Electrons at fillings 1/7, 3/10 and 3/7 of graphene's N = 2 Landau level, between two metal gates

Spin-polarized electrons on the infinite plane are confined to graphene's N = 2 Landau level, with ν particles per flux quantum. Lengths are in magnetic lengths ℓ, and energies in e²/ℓ. Metal planes lie at distance 1 on both sides. The pair potential is v(r) = Σⱼ (−1)ʲ/√(r² + 4j²), summed over all integers j, with transform v̂(k) = 2π tanh(k)/k. The level's form factor is F = 1 − (3/4)x + (1/16)x², with x = k². We bound ε, the least interaction energy per particle less the uniform mean field, in this projected model.

Bounds are rounded outwards: lower ones and their terms down, and upper ones (the trial states' energies) up. Gaps and percentages come from the printed numbers.

The guiding centres Rⱼ have a structure factor s = ⟨|Σⱼ exp(ik·Rⱼ)|²⟩/N ≥ 0, averaged over angles and without the mean density's peak. Write x = k² and [f] = ∫s f exp(−x/2) dx. A particle has on average aₘ = 2ν − 2(−1)ᵐ + [Lₘ] ≥ 0 partners of relative angular momentum m, with Laguerre's Lₘ(x). The statistics make aₘ = 0 for even m. With U = (1 − (3/4)x + (1/16)x²)² v̂/(4π), ε = ε₀ + [U]/2, where ε₀ = −½∫U exp(−x/2) dx = −0.155915, rounded down. Since s ≥ 0, any W ≤ U has [W] ≤ [U]. A certificate is a W whose moment the constraints bound from below. Interval arithmetic proves each inequality for all x > 0.

Those are the pair constraints. For three-fermion operators O, ⟨O†O + OO†⟩ ≥ 0 gives matrix conditions on the same unknowns. T2 is for a pair with odd m and a hole with angular momentum j about it, up to some m + j. Its diagonal is aₘ/4 + [ψ] ≥ 1, where ψ = 2(i!/(i + l)!) xˡ Lᵢ⁽ˡ⁾(x)² exp(−x/2), i = min(m, j) and l = |m − j|. T1 is for three particles, up to some total angular momentum, and starts with 3a₁ + a₃ ≥ 16 − 16/(3ν).

ν = 1/7.
W = 0.1321L₀ + 0.0435L₁ + 0.0732L₂ + 0.0582L₃ + 0.0299L₄ + 0.0072L₅ = 0.3441 − 0.5201x + 0.4992x²/2 − 0.2498x³/6 + 0.0659x⁴/24 − 0.0072x⁵/120 ≤ U

x | 0.5 | 1.3 | 2 | 5.1 | 7 | 13.1
U | 0.1767 | 0.0061 | 0.0196 | 0.3116 | 0.2638 | 0.4983
W | 0.1414 | 0.0059 | 0.0112 | 0.3116 | 0.2379 | 0.4862

So [W] = 0.2526 − 0.6882ν + 0.0435a₁ + 0.0582a₃ + 0.0072a₅, and ε ≥ −0.155915 + 0.077142 = −0.078773.

ν = 3/10.
W = 0.0683L₀ + 0.0448L₂ + 0.0394L₃ + 0.0202L₄ + 0.0027L₅ = 0.1754 − 0.3021x + 0.3112x²/2 − 0.1472x³/6 + 0.0337x⁴/24 − 0.0027x⁵/120 ≤ U

x | 0.5 | 1 | 1.8 | 4 | 6.9 | 10 | 16.3
U | 0.1767 | 0.0372 | 0.0071 | 0.2410 | 0.2710 | 0.0098 | 3.583
W | 0.0603 | 0.0057 | 0.0070 | 0.2229 | 0.2705 | −0.0273 | 3.577

So [W] = 0.1824 − 0.3508ν + 0.0394a₃ + 0.0027a₅, and ε ≥ −0.15592 + 0.03858 = −0.11734.

ν = 3/7.
W = 0.0629L₀ + 0.0411L₂ + 0.0351L₃ + 0.0174L₄ + 0.0017L₅ = 0.1582 − 0.2656x + 0.2678x²/2 − 0.1217x³/6 + 0.0259x⁴/24 − 0.0017x⁵/120 ≤ U

x | 0.5 | 1 | 1.7 | 4 | 8.1 | 20
U | 0.1767 | 0.0372 | 0.0029 | 0.2410 | 0.1657 | 13.52
W | 0.0564 | 0.0073 | 0.0028 | 0.2018 | 0.1641 | 13.47

So [W] = 0.1692 − 0.3164ν + 0.0351a₃ + 0.0017a₅, and ε ≥ −0.15592 + 0.01680 = −0.13912.

Upper bounds come from Hartree–Fock states. Uniform occupation gives νε₀, and each density wave adds its direct energy less its exchange. Laughlin's 1/p state has aₘ = 0 for m < p, so its energy is at most the largest that the constraints then allow. Four crystals that converged poorly are left out.

State | ν = 1/7 | ν = 3/10 | ν = 3/7
uniform occupation | −0.02227 | −0.0467 | −0.0668
stripes | −0.05626 (period 5.4) | −0.0864 (period 5.3) | −0.1047 (period 5.5)
triangular Wigner crystal | −0.06781 | −0.0817 | –
Laughlin fluid | −0.05929 (1/7) | −0.0116 (1/3 with quasiholes) | –
triangular crystal of 2-particle bubbles | – | −0.0944 | −0.1052
triangular crystal of 3-particle bubbles | – | −0.0714 | −0.1014
triangular crystal of 4-particle bubbles | – | – | −0.0905
domains of Laughlin's 1/3 and 2/3 | – | – | −0.0302

Optimized lower bounds follow, first from the pair constraints up to a given m, and last with one group of them left out.

Constraints | ν = 1/7 | ν = 3/10 | ν = 3/7 | Time
s ≥ 0 alone | −0.15592 | −0.1560 | −0.1560 | –
m ≤ 1 | −0.15592 | −0.1560 | −0.1560 | 0.03 s
m ≤ 3 | −0.12703 | −0.1422 | −0.1515 | 0.05 s
m ≤ 5 | −0.07863 | −0.1173 | −0.1390 | 0.06 s
m ≤ 7 | −0.07202 | −0.1171 | −0.1371 | 0.05 s
m ≤ 11 | −0.07051 | −0.1167 | −0.1369 | 0.08 s
m ≤ 15 | −0.07050 | −0.1163 | −0.1366 | 0.09 s
m ≤ 19 | −0.07047 | −0.1161 | −0.1365 | 0.1 s
pairs and T1 to 15 | −0.07047 | −0.1161 | −0.1331 | 0.2 s
pairs and T2 to 4 | −0.07047 | −0.1161 | −0.1363 | 0.1 s
pairs and T2 to 10 | −0.07047 | −0.1132 | −0.1277 | 0.3 s
pairs and T1 to 15 and T2 to 16 | −0.07040 | −0.1095 | −0.1247 | 1 s
m ≤ 19 without the statistics' zeros | −0.07049 | −0.1170 | −0.1389 | –
m ≤ 19 without aₘ ≥ 0 | −0.15343 | −0.1539 | −0.1543 | –

With gaps relative to the best trial state's gain over uniform occupation:
At ν = 1/7, −0.07040 ≤ ε ≤ −0.06781 (5.7%); T1 and T2 close 2.6% of the gap that pairs leave.
At ν = 3/10, −0.1095 ≤ ε ≤ −0.0944 (32%); T1 and T2 close 30% of the gap that pairs leave.
At ν = 3/7, −0.1247 ≤ ε ≤ −0.1052 (51%); T1 and T2 close 38% of the gap that pairs leave.

The first amplitudes at the relaxations' optima are uncertified, and 0 means under 0.0005.

m | 1 | 3 | 5 | 7
pseudopotential Vₘ | 0.0706 | 0.0758 | 0.0182 | 0.00485
ν = 1/7: aₘ with pair constraints | 0 | 0 | 0 | 0
with T1 and T2 | 0 | 0 | 0 | 0
in the best trial state | 0 | 0.01 | 0.10 | 0.39
ν = 3/10: aₘ with pair constraints | 0.54 | 0 | 0 | 5.58
with T1 and T2 | 0.58 | 0 | 1.34 | 2.09
in the best trial state | 1.02 | 0.20 | 0.73 | 1.33
ν = 3/7: aₘ with pair constraints | 1.37 | 0 | 1.77 | 4.81
with T1 and T2 | 1.36 | 0.28 | 2.66 | 1.57
in the best trial state | 1.21 | 1.09 | 1.88 | 2.21